Density-matrix bounds for HPNO as it twists about P–N, (5e, 5o)

The model geometry is planar Cs, with these bond lengths in Å: N–O 1.19; P–N 1.65; P–H 1.43. Angles: O–N–P 140°, H–P–N 92°. Dihedral: O–N–P–H 180°. From there the two halves turn rigidly about P–N, until the dihedral O–N–P–H is θ = 0°, 30°, 60°, 90°, 120°, 150° and 180°. At each point H is the Coulomb Hamiltonian of 5 electrons in the 5 natural orbitals of a doublet CASSCF/def2-SVP solution, with 13 inner orbitals kept full. This finite model is defined by its integrals in double precision, and its lower bounds say nothing about the continuum.

Orbitals at 180° (main atomic weights):
1: σ(P–N); N 2p 37%, P 3p 30%, N 2s 24%
2: π(P–N); P 3p 55%, N 2p 39%
3: in-plane π*(N–O); O 2p 59%, N 2p 31%
4: π*(N–O, P–N); N 2p 44%, P 3p 44%
5: σ*(P–N); P 3p 52%, N 2p 16%

E(θ) is H's lowest doublet eigenvalue, in millihartree (mEh) from −470.288 hartree. The correlation energy will mean its depth below Φ, the high-spin determinant of these orbitals with most weight in that state. How do the lower bounds hold up along this path, and what do they prove about its shape?

Energy bounds are rounded outwards (lower ones down, upper ones up). The gaps and percentages that follow come from the printed numbers.

⟨H⟩ is linear in the one- and two-electron density matrices (the moments), so its minimum under conditions that every state obeys is a lower bound, here certified in interval arithmetic. The minimizing moments are called the optimum. With annihilators a, occupations n = a†a and their total N, ⟨B†B⟩ ≥ 0 for any linear combination B of monomials aa (D), a†a† (Q) or a†a (G). For aaa (T1) or a†aa (T2), the three-electron terms cancel in ⟨B†B + BB†⟩ ≥ 0. With S_z = S = 1/2, the sum rules are ⟨X(N↑ − 3)⟩ = ⟨X(N↓ − 2)⟩ = ⟨XS₊⟩ = 0 for X = 1 or a†a.

Full CI gives the trial state Ψ, which is numerically exact, so the gaps below are the lower bounds' own slack.
θ | natural occupations | weight of Φ | correlation energy | E ≤
0° | 1.98 1.88 1.00 0.12 0.02 | 0.93 | 65.2 | −62.403
30° | 1.98 1.88 1.00 0.12 0.02 | 0.92 | 65.8 | −56.409
60° | 1.98 1.85 1.00 0.15 0.02 | 0.91 | 67.4 | −41.090
90° | 1.98 1.81 1.00 0.19 0.02 | 0.88 | 70.0 | −27.221
120° | 1.98 1.85 1.00 0.15 0.02 | 0.91 | 68.2 | −39.717
150° | 1.98 1.88 1.00 0.12 0.02 | 0.92 | 66.2 | −57.680
180° | 1.98 1.88 1.00 0.12 0.02 | 0.93 | 65.5 | −65.011

Lower bounds, with each gap as a share of the correlation energy:
θ | DQ | DQG | DQG+T1 | DQG+T1+T2
0° | −190.9 (197%) | −65.34 (4.5%) | −63.078 (1.0%) | −62.458 (0.084%)
30° | −182.6 (192%) | −59.38 (4.5%) | −57.064 (1.0%) | −56.456 (0.071%)
60° | −159.9 (176%) | −44.12 (4.5%) | −41.684 (0.88%) | −41.126 (0.053%)
90° | −131.6 (149%) | −29.98 (3.9%) | −27.684 (0.66%) | −27.239 (0.026%)
120° | −163.8 (182%) | −42.92 (4.7%) | −40.384 (0.98%) | −39.759 (0.062%)
150° | −188.8 (198%) | −60.80 (4.7%) | −58.411 (1.1%) | −57.736 (0.085%)
180° | −197.8 (203%) | −68.06 (4.7%) | −65.754 (1.1%) | −65.073 (0.095%)
mean seconds | 0.07 | 0.1 | 0.2 | 1.3

Next is the DQG optimum, uncertified. An eigenvalue is the least value of a condition's mean square over B with coefficients of norm 1 (– if above −10⁻⁵).
θ | DQG gap | largest difference from Ψ's occupations | T1 eigenvalue | T2 eigenvalue | gap closed by T1
0° | 2.937 | 0.0083 | −0.0051 | −0.0074 | 77%
30° | 2.971 | 0.0081 | −0.0050 | −0.0075 | 78%
60° | 3.03 | 0.0075 | −0.0050 | −0.0075 | 80%
90° | 2.759 | 0.0048 | −0.0045 | −0.0066 | 83%
120° | 3.203 | 0.0088 | −0.0050 | −0.0079 | 79%
150° | 3.12 | 0.0088 | −0.0051 | −0.0077 | 77%
180° | 3.049 | 0.0087 | −0.0050 | −0.0075 | 76%

At 90°, Ψ has the leading weights |22100⟩ 0.882, |20120⟩ 0.080, |21110⟩ 0.024 (digits are occupations of that point's natural orbitals, in order). The DQG optimum violates T2, for example on orbitals 1 [σ(P–N)], 2 [π(P–N)], 4 [π*(N–O, P–N)] and 5 [σ*(P–N)]. Take B₁ = a†₁↑a₄↑a₁↓ and B₂ = a†₂↓a₅↓a₁↓ (braces are anticommutators).
rounded mean of | Ψ | DQG
{B₁†, B₁} = (1−n₁↑)n₁↓n₄↑ + n₁↑(1−n₁↓)(1−n₄↑) = n₁↑ − n₁↑n₁↓ − n₁↑n₄↑ + n₁↓n₄↑ | 0.0034 | 0.0019
{B₂†, B₂} = n₁↓(1−n₂↓)n₅↓ + (1−n₁↓)n₂↓(1−n₅↓) | 0.0016 | 0.0004
{B₁†, B₂} = −[n₁↓ + (1−n₁↓)]a†₂↓a†₄↑a₅↓a₁↑ = −a†₂↓a†₄↑a₅↓a₁↑ | 0.0008 | 0.0023
In the last column the cross term's size exceeds the Cauchy–Schwarz limit √(0.0019×0.0004) = 0.0009. For B = B₁ − B₂, ⟨B†B + BB†⟩ = 0.0019 + 0.0004 − 2×0.0023 = −0.0023, against 0.0034 in Ψ. Alone, this 2×2 block, the better of two tried, gives E ≥ −29.92, closing 2.2% of the gap.

At 120°, where the DQG gap is largest in mEh, Ψ has the leading weights |22100⟩ 0.908, |20120⟩ 0.063, |11111⟩ 0.0084. The DQG optimum violates T1, for example on orbitals 1 [σ(P–N)], 2 [π(P–N)] and 5 [σ*(P–N)]. Take B₁ = a₅↑a₂↓a₁↓ and B₂ = a₅↓a₂↑a₁↓.
rounded mean of | Ψ | DQG
{B₁†, B₁} = n₁↓n₂↓n₅↑ + (1−n₁↓)(1−n₂↓)(1−n₅↑) = 1 − n₁↓ − n₂↓ − n₅↑ + n₁↓n₂↓ + n₁↓n₅↑ + n₂↓n₅↑ | 0.0029 | 0.0017
{B₂†, B₂} = n₁↓n₂↑n₅↓ + (1−n₁↓)(1−n₂↑)(1−n₅↓) | 0.0011 | 0.0000
{B₁†, B₂} = [n₁↓ + (1−n₁↓)]a†₂↓a†₅↑a₅↓a₂↑ = a†₂↓a†₅↑a₅↓a₂↑ | 0.0014 | 0.0019
In the last column B₂ has a mean square of about zero, which by Cauchy–Schwarz leaves no room for such a cross term. For B = B₁ − B₂, ⟨B†B + BB†⟩ = 0.0017 + 0.0000 − 2×0.0019 = −0.0021, against 0.0012 in Ψ. Alone, this 2×2 block gives E ≥ −42.89, closing 0.9% of the gap.

That optimum also violates T2, for example on orbitals 1 [σ(P–N)], 2 [π(P–N)], 4 [π*(N–O, P–N)] and 5 [σ*(P–N)]. Take B₁ = a†₁↑a₄↑a₁↓ and B₂ = a†₂↓a₅↓a₁↓.
rounded mean of | Ψ | DQG
{B₁†, B₁} = (1−n₁↑)n₁↓n₄↑ + n₁↑(1−n₁↓)(1−n₄↑) = n₁↑ − n₁↑n₁↓ − n₁↑n₄↑ + n₁↓n₄↑ | 0.0042 | 0.0015
{B₂†, B₂} = n₁↓(1−n₂↓)n₅↓ + (1−n₁↓)n₂↓(1−n₅↓) | 0.0021 | 0.0007
{B₁†, B₂} = −[n₁↓ + (1−n₁↓)]a†₂↓a†₄↑a₅↓a₁↑ = −a†₂↓a†₄↑a₅↓a₁↑ | 0.0010 | 0.0020
In the last column the cross term's size exceeds the Cauchy–Schwarz limit √(0.0015×0.0007) = 0.0010. For B = B₁ − B₂, ⟨B†B + BB†⟩ = 0.0015 + 0.0007 − 2×0.0020 = −0.0018, against 0.0043 in Ψ. Alone, this 2×2 block gives E ≥ −42.90, closing 0.6% of the gap.

At 180°, Ψ has the leading weights |22100⟩ 0.927, |20120⟩ 0.048, |11111⟩ 0.010. The DQG optimum violates T2, for example on orbitals 1 [σ(P–N)], 3 [in-plane π*(N–O)] and 5 [σ*(P–N)]. Take B₁ = a†₁↑a₃↓a₁↓ and B₂ = a†₁↑a₅↓a₁↓.
rounded mean of | Ψ | DQG
{B₁†, B₁} = (1−n₁↑)n₁↓n₃↓ + n₁↑(1−n₁↓)(1−n₃↓) = n₁↑ − n₁↑n₁↓ − n₁↑n₃↓ + n₁↓n₃↓ | 0.0062 | 0.0050
{B₂†, B₂} = (1−n₁↑)n₁↓n₅↓ + n₁↑(1−n₁↓)(1−n₅↓) | 0.0016 | 0.0002
{B₁†, B₂} = [(1−n₁↑)n₁↓ − n₁↑(1−n₁↓)]a†₃↓a₅↓ = −(n₁↑ − n₁↓)a†₃↓a₅↓ | 0.0015 | 0.0028
In the last column the cross term's size exceeds the Cauchy–Schwarz limit √(0.0050×0.0002) = 0.0010. For B = B₁ − 2B₂, ⟨B†B + BB†⟩ = 0.0050 + 4×0.0002 − 4×0.0028 = −0.0054, against 0.0066 in Ψ. Alone, this 2×2 block gives E ≥ −68.02, closing 1.3% of the gap.

That optimum also violates T1, for example on orbitals 1 [σ(P–N)], 3 [in-plane π*(N–O)] and 5 [σ*(P–N)]. Take B₁ = a₅↓a₃↑a₁↑ and B₂ = a₃↓a₃↑a₁↑.
rounded mean of | Ψ | DQG
{B₁†, B₁} = n₁↑n₃↑n₅↓ + (1−n₁↑)(1−n₃↑)(1−n₅↓) = 1 − n₁↑ − n₃↑ − n₅↓ + n₁↑n₃↑ + n₁↑n₅↓ + n₃↑n₅↓ | 0.0050 | 0.0053
{B₂†, B₂} = n₁↑n₃↑n₃↓ + (1−n₁↑)(1−n₃↑)(1−n₃↓) | 0.0006 | 0.0010
{B₁†, B₂} = [n₁↑n₃↑ − (1−n₁↑)(1−n₃↑)]a†₅↓a₃↓ = −(1 − n₁↑ − n₃↑)a†₅↓a₃↓ | −0.0017 | −0.0037
In the last column the cross term's size exceeds the Cauchy–Schwarz limit √(0.0053×0.0010) = 0.0023. For B = B₁ + 2B₂, ⟨B†B + BB†⟩ = 0.0053 + 4×0.0010 − 4×0.0037 = −0.0055, against 0.0006 in Ψ. Alone, this 2×2 block gives E ≥ −68.03, closing 1.0% of the gap.

One point's lower bound and another's upper bound enclose E(90°) − E(180°), which the trial energies put at 37.79.
conditions | at least | at most | width over that
DQG | −29.98 − (−65.011) = 35.031 | −27.221 − (−68.06) = 40.839 | 15%
DQG+T1 | −27.684 − (−65.011) = 37.327 | −27.221 − (−65.754) = 38.533 | 3.2%
DQG+T1+T2 | −27.239 − (−65.011) = 37.772 | −27.221 − (−65.073) = 37.852 | 0.21%
DQG+T1 proves that 180° is the lowest of these points in this orbital space, whereas DQG cannot rule out 0°.